Anticommutation bounds for the Γ model on a trivalent cage of 2 triangles, 2 quadrilaterals, 2 pentagons and 1 hexagon

With Pauli matrices X, Y, Z on 10 sites, H is the sum of
YᵢZⱼ + ZᵢYⱼ on i–j = 1–8, 2–7, 3–4, 5–6, 9–10
XᵢZⱼ + ZᵢXⱼ on i–j = 1–2, 3–5, 4–10, 6–7, 8–9
XᵢYⱼ + YᵢXⱼ on i–j = 1–9, 2–3, 4–5, 6–10, 7–8
Bound its lowest eigenvalue E₀.

Bounds, including those on the stars' eigenvalues, are rounded outwards (lower ones down, upper ones up). Percentages come from the printed bounds.

The 30 terms alone give E₀ ≥ −30×1 = −30. If strings P anticommute in pairs, (Σ cP)² = Σ c². Split H into such groups, and add up their minima:
  Y₁Z₈ + Z₁X₂ + X₁Y₉ ≥ −√3
  Z₁Y₈ + Z₈X₉ + Y₇X₈ ≥ −√3
  Y₂Z₇ + X₁Z₂ + X₂Y₃ ≥ −√3
  Z₂Y₇ + X₆Z₇ + X₇Y₈ ≥ −√3
  Y₃Z₄ + Z₃X₅ + Y₂X₃ ≥ −√3
  Z₃Y₄ + Z₄X₁₀ + X₄Y₅ ≥ −√3
  Y₅Z₆ + X₃Z₅ + Y₄X₅ ≥ −√3
  Z₅Y₆ + Z₆X₇ + X₆Y₁₀ ≥ −√3
  Y₉Z₁₀ + X₈Z₉ + Y₁X₉ ≥ −√3
  Z₉Y₁₀ + X₄Z₁₀ + Y₆X₁₀ ≥ −√3
So E₀ ≥ −10×√3 ≥ −17.321.

Or split H into stars, each with half of each of one site's bonds. Their lowest eigenvalues are at least −1.708 for {1…10}, so E₀ ≥ −17.08.

From above, take a stabilizer state with X₁Z₂ = Z₁X₂ = X₃Z₅ = Z₃X₅ = X₄Z₁₀ = Z₄X₁₀ = X₆Z₇ = Z₆X₇ = X₈Z₉ = Z₈X₉ = −1. The other 20 terms average 0, as each anticommutes with one of these (Y₁Z₈ with X₁Z₂, Z₁Y₈ with X₁Z₂, Y₂Z₇ with X₁Z₂, Z₂Y₇ with Z₁X₂, Y₃Z₄ with X₃Z₅, Z₃Y₄ with X₃Z₅, Y₅Z₆ with X₃Z₅, Z₅Y₆ with Z₃X₅, …). So E₀ ≤ −10×1 = −10.

Diagonalization certifies −13.39038 ≤ E₀ ≤ −13.39037. Relative to that upper bound, the groups are 29% off, the stars 28% and the stabilizer state 25%. A moment bound minimizes ⟨H⟩ requiring only ⟨O†O⟩ ≥ 0, for O in the span of 1 and:
  the 30 single Paulis (405 moments after symmetry): E₀ ≥ −25.923, 94% off
  the 30 terms, knowing only which anticommute (Lovász): E₀ ≥ −17.321, 29% off
  the terms, with their true products (369 moments): E₀ ≥ −16.278, 22% off

Uncertified means of each type of term:
term | Lovász | last relaxation | a ground state
YZ | −0.577 | −0.544 | −0.496
ZY | −0.577 | −0.565 | −0.424
XZ | −0.577 | −0.570 | −0.454
ZX | −0.577 | −0.469 | −0.382
XY | −0.577 | −0.597 | −0.535
YX | −0.577 | −0.511 | −0.386